Temple and Lehmann bounds for a Martin-type power law for charmonium in the d wave

In the continuum in three dimensions, H = −0.625∇² + V(r), in GeV and GeV⁻¹, for two quarks of mass 1.6, with V(r) = 7r^(1/10) − 8. Bound the lowest level E with ℓ = 2, using N-term polynomials in r times r³ e^(−0.8r) or in r² times r³ e^(−0.09r²) as reduced radial functions. Errors are relative to the kinetic energy.

Bounds are rounded outwards (lower ones down, upper ones up), and Temple's parameter ρ is rounded down. Errors and the gap come from the printed numbers.

Temple's bound, E ≥ ⟨H⟩ − σ²/(ρ − ⟨H⟩) with σ² = ⟨H²⟩ − ⟨H⟩², follows from (H − E)(H − ρ) ≥ 0. It needs a ρ above ⟨H⟩ and no higher than the rest of this sector's spectrum. Interval arithmetic shows V + 3.75/r² ≥ 1.0516 + 0.052734375/sinh²(0.15r) − 1.30601953125 sech²(0.15r). That Pöschl–Teller potential, a constant plus 0.625[α²s(s − 1)/sinh²(αr) − α²b(b + 1) sech²(αr)] with α = 0.15, s = 2.5 and b = 9.15, adds 0.625[−α²(b − s − 2n)²] to that constant for n nodes. It therefore has its second level at 1.0516 + 0.625[−(0.15·4.65)²] ≈ 0.7475, so take ρ = 0.74. For reference, node counting gives 0.448170193 < E < 0.448170194, with a kinetic energy near 0.402. The tables give the N-term Ritz upper bound, that state's variance and Temple bound, and Lehmann's lower bound. Brackets give errors from the middle of the node count's interval.

For u = r³ e^(−0.8r), Hu/u = 3/r − 8.4 + 7r^(1/10). ⟨1/r⟩ = 4/15 ≈ 0.26666667 and ⟨r^(1/10)⟩ ≈ 1.1514729, so ⟨H⟩ ≈ 0.4603103. The square is 9/r² − 50.4/r + 42/r^(9/10) + 70.56 − 117.6r^(1/10) + 49r^(1/5), so ⟨H²⟩ ≈ 0.7680000 − 13.4400000 + 12.6850785 + 70.5600000 − 135.4132129 + 65.0669305 ≈ 0.2267961 and σ² ≈ 0.0149105. Temple subtracts 0.0149105/0.279690 ≈ 0.053311.
With u normalized and ru added, the matrices of 1, H and H² are S ≈ [[1, 4.375], [4.375, 21.875]], H ≈ [[0.46031, 2.01763], [2.01763, 11.0736]] and G ≈ [[0.226796, 0.939053], [0.939053, 5.9581]]. From the unrounded entries, Ritz's equation is λ² − 1.275854λ + 0.3753980 ≈ 0. Lehmann's bound, the best Temple bound in the span, is the root below ρ of det(G − ρH − λ(H − ρS)), here λ² − 2.49144λ + 0.905585 ≈ 0.
N | Ritz | its σ² | its Temple bound | Lehmann
1 | 0.460311 (3.0%) | 0.01491053 | 0.406 (10%) | 0.406 (10%)
2 | 0.4603 (3.0%) | 0.0154 | 0.405 (11%) | 0.4418 (1.6%)
3 | 0.4500 (0.46%) | 0.00163 | 0.4443 (0.96%) | 0.44735 (0.20%)
4 | 0.44829 (0.030%) | 0.000410 | 0.4468 (0.34%) | 0.44761 (0.14%)
6 | 0.448193 (0.0057%) | 0.0000519 | 0.44801 (0.040%) | 0.448099 (0.018%)
8 | 0.44817069 (0.00012%) | 3.64×10⁻⁶ | 0.448158 (0.0030%) | 0.4481649 (0.0013%)
At N = 8 (70 ms), the Ritz state's innermost 1% of probability carries 83% of σ², and its outermost 1% carries 4%. The node count's ρ = 0.759 would take Lehmann's bound to 0.4481662 (0.00099%).

For u = r³ e^(−0.09r²), Hu/u = −7.2125 + 7r^(1/10) − 0.02025r². ⟨r^(1/10)⟩ ≈ 1.1517799 and ⟨r²⟩ = 175/9 ≈ 19.444444, so ⟨H⟩ ≈ 0.456209. The square is 52.02015625 − 100.975r^(1/10) + 49r^(1/5) + 0.29210625r² − 0.2835r^(21/10) + 0.0004100625r⁴, so ⟨H²⟩ ≈ 52.02015625 − 116.30097302 + 65.05609171 + 5.67984375 − 6.43988923 + 0.19933594 ≈ 0.2145654 and σ² ≈ 0.006439. Temple subtracts 0.006439/0.2838 ≈ 0.02269.
Adding r²u gives S ≈ [[1, 19.4444], [19.4444, 486.111]], H ≈ [[0.456209, 8.92281], [8.92281, 261.163]] and G ≈ [[0.214565, 4.2355], [4.2355, 154.984]]. From the unrounded entries, Ritz's equation is λ² − 1.25836λ + 0.365921 ≈ 0. Lehmann's is λ² − 1.51607λ + 0.469313 ≈ 0.
N | Ritz | its σ² | its Temple bound | Lehmann
1 | 0.4563 (2.0%) | 0.00644 | 0.433 (3.8%) | 0.433 (3.8%)
2 | 0.4562 (2.0%) | 0.00642 | 0.433 (3.8%) | 0.433 (3.8%)
3 | 0.44928 (0.28%) | 0.00183 | 0.4429 (1.3%) | 0.4444 (0.94%)
4 | 0.44899 (0.20%) | 0.00144 | 0.4440 (1.0%) | 0.4446 (0.89%)
6 | 0.44834 (0.042%) | 0.000474 | 0.4467 (0.37%) | 0.4468 (0.34%)
8 | 0.448221 (0.013%) | 0.000199 | 0.44753 (0.16%) | 0.44759 (0.14%)
At N = 8 (90 ms), the Ritz state's innermost 1% of probability carries 57% of σ², and its outermost 1% carries 6%.

With ρ = 0.74, the tables give at best 0.4481649 ≤ E ≤ 0.44817069, a gap of 0.0014%.